Hydrogen in a hemisphere with a Robin wall: local-energy bounds

In atomic units, H = −½∇² − 1/r acts in the 3D continuum region r < 2, z > 0, with ∂ψ/∂r = −0.25ψ at r = 2 and ψ = 0 on the flat part of the boundary. Bound E, the lowest level with the angular factor cos θ, from both sides. Levels are counted within that sector.

Bounds are rounded outwards (lower ones down, upper ones up). Gaps come from the printed numbers.

The angular factor is an eigenfunction of the angular Laplacian with eigenvalue −2. Put r = 2x and write the radial function as r f(x). On 0 < x < 1,
  Hf = [−x f″ − 4f′ − 4f]/(8x).
The boundary condition is f′(1) = −(3/2)f(1). If f > 0 inside, E lies between the extremes of the local energy e = Hf/f (Barta). For e to stay finite, f needs f′(0) = −f(0) (the cusp).

For f = a₀ + a₁x + a₂x² that means a₀ + a₁ = 0 and 3a₀ + 5a₁ + 7a₂ = 0, so f = 7 − 7x + 2x². Then e = (1 − x)/(7 − 7x + 2x²), which is least at x = 1 and greatest at x = 0, so 0 ≤ E ≤ 1/7.

Degree 3 allows:
  f = 47 − 47x + 16x² − 2x³,
  f′ = −47 + 32x − 6x²,
  f″ = 32 − 12x,
  8x·Hf = 28x − 28x² + 8x³,
  e = (7 − 7x + 2x²)/(94 − 94x + 32x² − 4x³).
Expand both polynomials in x^j(1 − x)^(3 − j):
j | numerator | denominator | ratio
0 | 7 | 94 | 0.07447
1 | 14 | 188 | 0.07447
2 | 9 | 126 | 0.07143
3 | 2 | 28 | 0.07143
The denominators are positive, so f has no other zero and e is a weighted mean of the ratios. Rows 2 and 0, rounded outwards, prove 0.07142 ≤ E ≤ 0.07447.

Degree 6 does better:
  f = 17829 − 17829x + 6102x² − 784x³ − 14x⁴ + 13x⁵ − x⁶,
  f′ = −17829 + 12204x − 2352x² − 56x³ + 65x⁴ − 6x⁵,
  f″ = 12204 − 4704x − 168x² + 260x³ − 30x⁴,
  8x·Hf = 10296x − 10296x² + 3528x³ − 464x⁴ + 2x⁵ + 4x⁶,
  e = (5148 − 5148x + 1764x² − 232x³ + x⁴ + 2x⁵)/(71316 − 71316x + 24408x² − 3136x³ − 56x⁴ + 52x⁵ − 4x⁶).
Expand both polynomials in x^j(1 − x)^(6 − j):
j | numerator | denominator | ratio
0 | 5148 | 71316 | 0.07218576
1 | 25740 | 356580 | 0.07218576
2 | 53244 | 737568 | 0.07218860
3 | 58304 | 807656 | 0.07218915
4 | 35629 | 493564 | 0.07218719
5 | 11512 | 159480 | 0.07218460
6 | 1535 | 21264 | 0.07218774
Rows 5 and 3, rounded outwards, prove 0.07218459 ≤ E ≤ 0.07218915. Subdivision sharpens that to 0.07218576 ≤ E ≤ 0.07218780, with e least at x = 0.

The next level in the sector is Δ ≈ 3.39 higher. Polynomials fitted to flatten e about a numerical solution's energy, checked exactly, give:
degree | lower | upper | gap/Δ | seconds
4 | 0.07201 | 0.07237 | 1.1e-4 | 0.007
6 | 0.07218695 | 0.07218706 | 3.2e-8 | 0.01

At E ≈ 0.072187 the eigenfunction's series begins 1 − x + 0.342x² − 0.0440x³ − 7.77e-4 x⁴ + 7.13e-4 x⁵, and f/17829 begins 1 − x + 0.342x² − 0.0440x³ − 7.85e-4 x⁴ + 7.29e-4 x⁵. The printed f of degree 6 has ⟨r⟩ ≈ 1.538, against 1.538 for the eigenfunction (both uncertified). Its bounds are 6.0e-7 Δ apart, while its mean energy agrees with E to 1e-8 Δ.

The sector's lowest level of H + gr² is concave in g, with slope ⟨r²⟩. Local-energy bounds put it above 0.096992 at g = 0.01, above 0.047330 at g = −0.01 and below 0.072188 at g = 0. The two chords give 2.4804 ≤ ⟨r²⟩ ≤ 2.4858.